Positive kernels for the spin-1 chain with XX couplings (1/3)^(r − 1)

Each site n ∈ ℤ has a spin Sₙ of length 1 (ħ = 1), and

H = Σₙ Σᵣ J(r) (SˣₙSˣₙ₊ᵣ + SʸₙSʸₙ₊ᵣ),

with J(r) = (1/3)^(r − 1) for every r ≥ 1. Bound the ground-state energy per site, e, with no cut-off on the range.

Bounds are rounded outwards (lower ones down, upper ones up), and each term of a lower bound is rounded down. Gaps and percentages come from the printed numbers.

For a block of ℓ adjacent spins with total spin T, let Q(ℓ) = (Tˣ)² + (Tʸ)² ≥ 0. Summed over positions, it holds each pair at distance r < ℓ with weight 2(ℓ − r), and each [(Sˣₙ)² + (Sʸₙ)²] with weight ℓ. Since J = 1, 1/3, 1/9, 1/27, 1/81, 1/243, … is convex, the numbers a(ℓ) = [J(ℓ − 1) − 2J(ℓ) + J(ℓ + 1)]/2 are positive: a(4) = 2/81, a(5) = 2/243, a(6) = 2/729, a(7) = 2/2187, …. Per site, the sum of a(ℓ)Q(ℓ) over ℓ ≥ 4 is ½G(0) [(Sˣₙ)² + (Sʸₙ)²] + Σᵣ G(r) [SˣₙSˣₙ₊ᵣ + SʸₙSʸₙ₊ᵣ], where G equals J for r ≥ 3 and continues inwards along a straight line, G(2) = 5/27, G(1) = 7/27 and G(0) = 1/3. G is called a positive kernel because this operator is nonnegative.

Taking that operator out of H leaves J − G = 20/27 at r = 1 and 4/27 at r = 2, and the self-energy −(1/6) [(Sˣₙ)² + (Sʸₙ)²]. This is the sum of the translates of

K = (10/27) (Sˣ₁Sˣ₂ + Sʸ₁Sʸ₂ + Sˣ₂Sˣ₃ + Sʸ₂Sʸ₃) + (4/27) (Sˣ₁Sˣ₃ + Sʸ₁Sʸ₃) − (1/18) [(Sˣ₁)² + (Sʸ₁)² + (Sˣ₂)² + (Sʸ₂)² + (Sˣ₃)² + (Sʸ₃)²],

and so at least K's lowest level per site. The sectors of K begin at −1.0076 for total Sᶻ = 0 (7 states), −0.949 for ±1 (6), −0.677 for ±2 (3) and −1/6 for ±3 (1). So e ≥ −1.0076.

A matrix-product state of bond dimension 24, with blocks of over 49 spins bounded piecewise by Cauchy–Schwarz, gives e ≤ −0.892. It has ⟨Q(4)⟩ = 1.24, ⟨Q(5)⟩ = 1.91, ⟨Q(6)⟩ = 1.62, ⟨Q(7)⟩ = 2.19 and ⟨Q(12)⟩ = 2.67. Its Σ a(ℓ)⟨Q(ℓ)⟩ over 4 ≤ ℓ ≤ 49 is 0.0537, which is 46% of the gap from −0.892 down to −1.0076.

Using only blocks with ℓ ≥ 6 gives G(0), …, G(4) ≈ 0.053498, 0.0453, 0.0370, 0.0288, 0.02058, so J − G ≈ 0.9547, 0.2963, 0.0823, 0.0165. Sharing each remaining term unevenly among its copies on five spins gives

K = 0.24 (Sˣ₁Sˣ₂ + Sʸ₁Sʸ₂) + 0.24 (Sˣ₂Sˣ₃ + Sʸ₂Sʸ₃) + 0.2347 (Sˣ₃Sˣ₄ + Sʸ₃Sʸ₄) + 0.24 (Sˣ₄Sˣ₅ + Sʸ₄Sʸ₅) + 0.15 (Sˣ₁Sˣ₃ + Sʸ₁Sʸ₃) − 0.0037 (Sˣ₂Sˣ₄ + Sʸ₂Sʸ₄) + 0.15 (Sˣ₃Sˣ₅ + Sʸ₃Sʸ₅) + 0.04 (Sˣ₁Sˣ₄ + Sʸ₁Sʸ₄) + 0.0423 (Sˣ₂Sˣ₅ + Sʸ₂Sʸ₅) + 0.0165 (Sˣ₁Sˣ₅ + Sʸ₁Sʸ₅) + 0.05 [(Sˣ₁)² + (Sʸ₁)²] − 0.11 [(Sˣ₂)² + (Sʸ₂)²] + 0.1033 [(Sˣ₃)² + (Sʸ₃)²] − 0.12 [(Sˣ₄)² + (Sʸ₄)²] + 0.05 [(Sˣ₅)² + (Sʸ₅)²].

The lowest sectors of K begin at −0.9171 for total Sᶻ = 0, −0.915 for ±1, −0.861 for ±2 and −0.719 for ±3. So e ≥ −0.9171 − 0.0003 (rounding of the couplings) = −0.9174.

Below, couplings that fit in a cluster are bounded by minimizing over density matrices with equal left and right marginals. The longer ones are each set to their least value, about −1.414 J(r), or absorbed in a kernel that equals J at those distances. It is the straight line, or an optimized one that may hold any squares of weighted sums of 25 adjacent spins. A gap is the distance to −0.892 as a fraction of |e| ≈ 0.892.

spins | ΣJ beyond the cluster | bond by bond | gap | straight line | gap | optimized | gap | its time
3 | 0.17 | −1.125 | 26% | −0.980 | 9.9% | −0.957 | 7.3% | 0.07 s
4 | 0.056 | −1.052 | 18% | −0.957 | 7.3% | −0.946 | 6.1% | 0.1 s
5 | 0.019 | −0.925 | 3.7% | −0.917 | 2.8% | −0.912 | 2.2% | 0.5 s

Altogether −0.912 ≤ e ≤ −0.892. The lower bound comes from the table's optimized entry for five spins, by a separate certificate that is not printed. On five spins the optimized kernel leaves a gap of 0.020, 1.7 times smaller than the 0.033 from bounding far bonds one by one. The kernels there, and the uncertified means of SˣₙSˣₙ₊ᵣ + SʸₙSʸₙ₊ᵣ, are:

r | J | straight-line G | optimized G | mean with the optimized G | in the trial state
0 | – | 0.053 | 0.026 | – | –
1 | 1.0 | 0.045 | 0.014 | −1.132 | −1.094
2 | 0.33 | 0.037 | 0.008 | 0.877 | 0.770
3 | 0.11 | 0.029 | 0.007 | −0.866 | −0.639
4 | 0.037 | 0.021 | 0.009 | 1.030 | 0.550